A correlation in the hard-core lattice gas on the square lattice with two types of bond

The infinite square lattice has sites A, B, C and D in each cell (x,y). With a bare letter meaning cell 0, the bonds of type 1 are the translates of A–B, A–C, B–D and C–D; those of type 2 are the translates of A–B(−1,0), A–C(0,−1), B–D(0,−1) and C–D(−1,0). Each site holds n = 0 or 1 particles. The Boltzmann weight has a factor (1 − nᵢnⱼ) for each bond of type 1 and (3/4)^(nᵢnⱼ) for each bond of type 2. Bound ⟨nᵢnⱼ⟩ on sites C and D(−1,0), averaged over the lattice's symmetries, in any periodic Gibbs state.

Bounds are rounded outwards (lower ones down, upper ones up), and the gaps between them come from the printed numbers.

Averaging over lattice symmetries keeps a state Gibbs. In a Gibbs state any finite set of free sites has Boltzmann probabilities given its boundary (the Dobrushin–Lanford–Ruelle equations), but the boundary's distribution is unknown. So any quantity's average lies between its least and greatest conditional mean, and terms that average to zero by symmetry may be added to it first. The tables give these conditional means, with one boundary state for each distinct row of means, and in each ⟨X⟩ is the wanted average. Boundary states that break an exclusion, or leave the free sites no allowed state, cannot occur and are left out.

Let site 0 = A be free, with the boundary 1 = B, 2 = C, 3 = B(−1,0), 4 = C(0,−1). Take X = (n₀n₃ + n₀n₄)/2, Y = (n₁ + n₂)/2, V = (n₃ + n₄)/2 and W = n₀. By symmetry ⟨Y⟩ = ⟨V⟩ and ⟨W⟩ = ⟨Y⟩.
boundary | odds 0:1 | X | Y | V | W | X + (9/23)(Y − V) + (6/23)(W − Y)
0000 | 1:1 | 0 | 0 | 0 | 1/2 | 3/23
0001 | 4:3 | 3/14 | 0 | 1/2 | 3/7 | 3/23
0011 | 16:9 | 9/25 | 0 | 1 | 9/25 | 0.063
0100 | 1:0 | 0 | 1/2 | 0 | 0 | 0.065
0101 | 1:0 | 0 | 1/2 | 1/2 | 0 | −0.130
0111 | 1:0 | 0 | 1/2 | 1 | 0 | −0.326
1100 | 1:0 | 0 | 1 | 0 | 0 | 3/23
1101 | 1:0 | 0 | 1 | 1/2 | 0 | −0.065
1111 | 1:0 | 0 | 1 | 1 | 0 | −0.261
X is least at 0000, 0100 and five other rows, so ⟨X⟩ ≥ 0. X + (9/23)(Y − V) + (6/23)(W − Y) is greatest at 0000, 0001 and 1100, so ⟨X⟩ ≤ 3/23.

Let sites 0 = A and 1 = B be free, with the boundary 2 = C, 3 = B(−1,0), 4 = C(0,−1), 5 = D, 6 = A(1,0), 7 = D(0,−1). Take X = (n₀n₃ + n₁n₆)/2, Y = (n₀ + n₁)/2, V = (n₃ + n₆)/2 and W = (n₀n₄ + n₁n₇)/2. By symmetry ⟨Y⟩ = ⟨V⟩ and ⟨X⟩ = ⟨W⟩.
boundary | odds 00:01:10 | X | Y | V | W | X + (5/21)(Y − V) − (1/5)(X − W)
000000 | 1:1:1 | 0 | 1/3 | 0 | 0 | 0.079
000001 | 4:3:4 | 0 | 7/22 | 0 | 3/22 | 0.103
000010 | 4:3:4 | 3/22 | 7/22 | 1/2 | 0 | 0.066
000011 | 16:9:16 | 9/82 | 25/82 | 1/2 | 9/82 | 0.063
000100 | 1:0:1 | 0 | 1/4 | 0 | 0 | 0.060
000110 | 1:0:1 | 0 | 1/4 | 1/2 | 0 | −0.060
001010 | 4:3:3 | 3/20 | 3/10 | 1/2 | 3/20 | 0.102
001100 | 4:0:3 | 0 | 3/14 | 0 | 3/14 | 0.094
001110 | 4:0:3 | 0 | 3/14 | 1/2 | 3/14 | −0.025
010010 | 4:3:3 | 3/10 | 3/10 | 1 | 0 | 0.073
010011 | 16:9:12 | 21/74 | 21/74 | 1 | 9/74 | 0.081
010100 | 4:0:3 | 3/14 | 3/14 | 1/2 | 0 | 0.103
010110 | 4:0:3 | 3/14 | 3/14 | 1 | 0 | −0.016
011100 | 16:0:9 | 9/50 | 9/50 | 1/2 | 9/50 | 109/1050
011110 | 16:0:9 | 9/50 | 9/50 | 1 | 9/50 | −0.015
X is least at 000000, 000001 and four other rows, so ⟨X⟩ ≥ 0. X + (5/21)(Y − V) − (1/5)(X − W) is greatest at 011100, so ⟨X⟩ ≤ 109/1050.

Using every such identity gives a linear program for the boundary states' probabilities. Each row below adds one set of free sites, which replaces any that it contains. Gaps are relative to |⟨nᵢnⱼ⟩|, which is 0.0615 at the last row's midpoint.
region added | unknowns | ⟨nᵢnⱼ⟩ ≥ | ⟨nᵢnⱼ⟩ ≤ | gap | time
each single site | 10 | 0.000 | 0.131 | 213% | <0.01 s
B(−1,0), A | 36 | 0.000 | 0.103 | 167% | <0.01 s
A, B | 55 | 0.045 | 0.085 | 65% | 0.02 s
C(0,−1), B(−1,0), A | 91 | 0.046 | 0.085 | 63% | 0.03 s
B(−1,0), A, C | 168 | 0.052 | 0.069 | 28% | 0.06 s
D(−1,−1), C(0,−1), B(−1,0), A | 139 | 0.052 | 0.069 | 28% | 0.04 s
D(0,−1), A, B, D, A(1,0) | 187 | 0.052 | 0.064 | 20% | 0.05 s
D(−1,0), A, C, D, B(−1,1), A(0,1) | 272 | 0.0570 | 0.0639 | 11% | 0.1 s
B(−1,0), C(−1,0), D(−1,0), A, C, B(−1,1), A(0,1) | 768 | 0.0591 | 0.0628 | 6.0% | 2 s
B(−1,0), C(−1,0), D(−1,0), A, C, D, B(−1,1), A(0,1) | 528 | 0.0602 | 0.0627 | 4.1% | 1 s

In row 7, the range is [0.000, 0.186] from one region and its own symmetries alone, [0.039, 0.076] with identities between single sites and [0.052, 0.065] with those between pairs. The largest shifts, in total variation, that each neighbour alone can cause in a site's distribution sum to as much as 2×1/2 + 2×1/14 ≈ 1.14, so Dobrushin's criterion does not apply. With the weight (3/4)^(nᵢnⱼ) changed to w^(nᵢnⱼ), row 7 gives [0.020, 0.036] at w = 2/5, [0.037, 0.053] at w = 3/5, [0.061, 0.071] at w = 5/6 and [0.070, 0.076] at w = 10/11.